A lower bound worked in full for the isocyanomethyl radical (H₂CNC) with C1–H1 at 1.3 Å, (3e, 3o)

The model geometry is planar C2v, with these bond lengths in Å: C1–N 1.33; C2–N 1.19; C1–H1, C1–H2 1.09. Angles: C1–N–C2 180°, H1–C1–N 119°. From there C1–H1 is set to 1.3 Å, the pieces moving rigidly. H is the Coulomb Hamiltonian of 3 electrons in the 3 natural orbitals of a ²A″ CASSCF/def2-SVP solution, with 9 inner orbitals (8 a′, 1 a″) kept full.

Orbitals (Cs labels; main atomic weights):
1 (a′): σ(C1–H1); H1 1s 45%, C1 2p 39%
2 (a″): π on C1; C1 2p 85%, C2 2p 13%
3 (a′): σ*(C1–H1); H1 1s 54%, C1 2p 25%

With E_pq = Σ_σ a†_pσ a_qσ, and leaving out the constant energy of the nuclei and inner orbitals, H = Σ h_pq E_pq + ½ Σ (pq|rs)(E_pq E_rs − δ_qr E_ps). The integrals below, rounded to whole millihartrees (mEh), define this finite model, whose lower bounds say nothing about the continuum. Those not related to them by permutation symmetry are zero.
h₁₁ = −1645, h₂₂ = −1175, h₃₃ = −1026, h₁₃ = 101
(11|11) = 627, (22|22) = 482, (33|33) = 651, (11|22) = 415, (11|33) = 616, (22|33) = 423
(12|12) = 31, (13|13) = 168, (23|23) = 27
(11|13) = −7, (12|23) = −26, (13|22) = −105, (13|33) = 7

Enclose its lowest doublet energy E by a trial state and a certificate short enough to check.

Energy bounds are rounded outwards (lower ones down, upper ones up), and floors on eigenvalues and the certificate's constant are rounded down. Gaps come from the printed energies.

The determinant Φ with occupations |210⟩ has E₀ = 2h₁₁ + h₂₂ + (11|11) + 2(11|22) − (12|12) = −3039. These orthogonal functions have its spin:
E₃₁²Φ/2, with coupling to Φ (13|13) = 168, lies −2h₁₁ + 2h₃₃ − (11|11) + (33|33) − 2(11|22) + 2(22|33) + (12|12) − (23|23) = 1282 above it
E₃₂E₂₁Φ, with squared norm 2 and coupling to Φ h₁₃ + (11|13) + (12|23) + (13|22) = −37
On Φ and these, H − E₀ has the lower triangle [0; 168, 1282; −37, 55, 1149]. The coefficients 1, −0.13, 0.04 give E ≤ −3039 − 23.7078/1.0201 ≤ −3062.24. Full CI, which is numerically exact, gives E ≤ −3063.041, so the correlation energy E₀ − E is 24.041 mEh.

On 3 electrons, H is a sum over pairs of K = (h + h′)/2 + v, where h and h′ act on the pair's two electrons and v is their repulsion. A doublet has on average 1.5 singlet and 1.5 triplet pairs. Each costs at least K's lowest eigenvalue for its spin (the D condition). The normalized pair 11 has 2×(−1645)/2 + 627 = −1018.0, and 12 has (−1645 − 1175)/2 + 415 ± 31. Here are K's blocks, as rounded lower triangles, each with a floor on its eigenvalues that was proved by exact elimination.
Singlet 11, 13, 22, 33: [−1018.0; 61.5, −551.5; 31.0, −36.8, −693.0; 168.0, 81.3, 27.0, −375.0] ≥ −1064.5
Singlet 12, 23: [−964.0; −80.5, −650.5] ≥ −983.5
Triplet 12, 23: [−1026.0; 28.5, −704.5] ≥ −1028.6
Triplet 13: −887.5
So E ≥ −1.5×1064.5 − 1.5×1028.6 ≥ −3139.7, a gap of 319% of the correlation energy.

Holes give the Q condition. The full shell has the Fock elements F₁₁ = −1645 + 627 + 2×415 − 31 + 2×616 − 168 = 845, F₂₂ = −1175 + 482 + 2×415 − 31 + 2×423 − 27 = 925, F₃₃ = −1026 + 651 + 2×616 − 168 + 2×423 − 27 = 1508 and F₁₃ = −83, and the energy tr(h + F) = −568. Its 3 holes have −F for h and the same repulsion, and form 1.5 singlet and 1.5 triplet pairs.
Singlet 11, 13, 22, 33: [−218.0; 48.8, −392.5; 31.0, −36.8, −443.0; 168.0, 68.6, 27.0, −857.0] ≥ −905.6
Singlet 12, 23: [−439.0; −89.5, −766.5] ≥ −789.4
Triplet 12, 23: [−501.0; 37.5, −820.5] ≥ −824.9
Triplet 13: −728.5
So E ≥ −568 − 1.5×905.6 − 1.5×824.9 ≥ −3163.8, a gap of 419%.

Subtracting squares first does better. Let γ_pq = ⟨E_pq⟩ and Γ_pq,rs = Σ_στ ⟨a†_pσ a†_qτ a_sτ a_rσ⟩ = Γ_qp,sr = Γ_rs,pq in a real state, so that ⟨H⟩ = Σ h_pq γ_pq + ½ Σ (pr|qs) Γ_pq,rs. ‖B‖² is ⟨B†B⟩ summed over any spin components, P†_pq = a†_p↑a†_q↓ + a†_q↑a†_p↓ (one term if p = q), and σ_pq = a†_p σ a_q with Pauli's matrices.
s₁ = ‖σ₁₃ − 0.14σ₁₁ − 0.13σ₃₁ + 0.07σ₂₂‖² = 0.1095γ₁₁ + 0.0147γ₂₂ + 3γ₃₃ − 0.84γ₁₃ − 0.0588Γ₁₁,₁₁ + 0.0196Γ₁₂,₁₂ + 0.0392Γ₁₂,₂₁ − 2.0338Γ₁₃,₁₃ − 1.0169Γ₁₃,₃₁ − 0.0147Γ₂₂,₂₂ + 0.7308Γ₁₁,₁₃ + 0.78Γ₁₁,₃₃ − 0.2436Γ₁₂,₂₃ − 0.1218Γ₁₂,₃₂
s₂ = ‖σ₁₁ + 0.14σ₁₃ − 0.02σ₃₁ + 0.01σ₂₂‖² = 3.0012γ₁₁ + 0.0003γ₂₂ + 0.0588γ₃₃ + 0.84γ₁₃ − 3Γ₁₁,₁₁ − 0.02Γ₁₂,₁₂ − 0.04Γ₁₂,₂₁ − 0.04Γ₁₃,₁₃ − 0.02Γ₁₃,₃₁ − 0.0003Γ₂₂,₂₂ − 0.72Γ₁₁,₁₃ + 0.0168Γ₁₁,₃₃ − 0.0048Γ₁₂,₂₃ − 0.0024Γ₁₂,₃₂
s₃ = ‖σ₃₃‖² = 3γ₃₃ − 3Γ₃₃,₃₃
s₄ = ‖P†₁₁ + 0.96P†₂₂ + 0.13P†₃₃‖² = 1.9385 − γ₁₁ − 0.9216γ₂₂ − 0.0169γ₃₃ + 0.5Γ₁₁,₁₁ + 0.4608Γ₂₂,₂₂ + 0.00845Γ₃₃,₃₃ + 0.96Γ₁₁,₂₂ + 0.13Γ₁₁,₃₃ + 0.1248Γ₂₂,₃₃

In ⟨H⟩ − 205.1s₁ − 11.9s₂ − 13.4s₃ − 26.1s₄, these coefficients change:
constant: −1.9385×26.1 ≥ −50.6
γ₁₁: −1645 − 0.1095×205.1 − 3.0012×11.9 + 26.1 ≈ −1677.07
γ₂₂: −1175 − 0.0147×205.1 − 0.0003×11.9 + 0.9216×26.1 ≈ −1153.96
γ₃₃: −1026 − 3×205.1 − 0.0588×11.9 − 3×13.4 + 0.0169×26.1 ≈ −1681.76
γ₁₃: 202 + 0.84×205.1 − 0.84×11.9 ≈ 364.29
Γ₁₁,₁₁: 313.5 + 0.0588×205.1 + 3×11.9 − 0.5×26.1 ≈ 348.21
Γ₁₂,₁₂: 415 − 0.0196×205.1 + 0.02×11.9 ≈ 411.22
Γ₁₂,₂₁: 31 − 0.0392×205.1 + 0.04×11.9 ≈ 23.44
Γ₁₃,₁₃: 616 + 2.0338×205.1 + 0.04×11.9 ≈ 1033.61
Γ₁₃,₃₁: 168 + 1.0169×205.1 + 0.02×11.9 ≈ 376.8
Γ₂₂,₂₂: 241 + 0.0147×205.1 + 0.0003×11.9 − 0.4608×26.1 ≈ 231.99
Γ₃₃,₃₃: 325.5 + 3×13.4 − 0.00845×26.1 ≈ 365.48
Γ₁₁,₁₃: −14 − 0.7308×205.1 + 0.72×11.9 ≈ −155.32
Γ₁₁,₂₂: 31 − 0.96×26.1 ≈ 5.94
Γ₁₁,₃₃: 168 − 0.78×205.1 − 0.0168×11.9 − 0.13×26.1 ≈ 4.43
Γ₁₂,₂₃: −52 + 0.2436×205.1 + 0.0048×11.9 ≈ −1.98
Γ₁₂,₃₂: −210 + 0.1218×205.1 + 0.0024×11.9 ≈ −184.99
Γ₂₂,₃₃: 27 − 0.1248×26.1 ≈ 23.74
Sharing each, unrounded, among its equal moments gives new integrals, and a new K.
Singlet 11, 13, 22, 33: [−980.65; 18.97, −269.00; 5.94, −36.77, −689.98; 4.43, 138.69, 23.74, −950.80] ≥ −981.33
Singlet 12, 23: [−980.86; −2.41, −967.86] ≥ −981.30
Triplet 12, 23: [−1027.74; 0.43, −1021.86] ≥ −1027.78
Triplet 13: at least −1022.62
So E ≥ −50.6 − 1.5×981.33 − 1.5×1027.78 ≥ −3064.27, a gap of 5.1%, and with the short trial state −3064.27 ≤ E ≤ −3062.24.

What each square buys, with the weights optimized afresh each time:
square | E ≥ with those up to it | E ≥ with all but it
s₁ | −3084.0 | −3100.9
s₂ | −3071.4 | −3082.5
s₃ | −3066.8 | −3071.0
s₄ | −3064.3 | −3066.8

A semidefinite program over all squares of aa, a†a† and a†a (DQG) certifies −3063.746 (a gap of 2.9%, in 0.01 s). Adding T1 and T2′, the sums of two squares of cubic operators whose three-electron terms cancel, gives −3063.042 (exact but for rounding).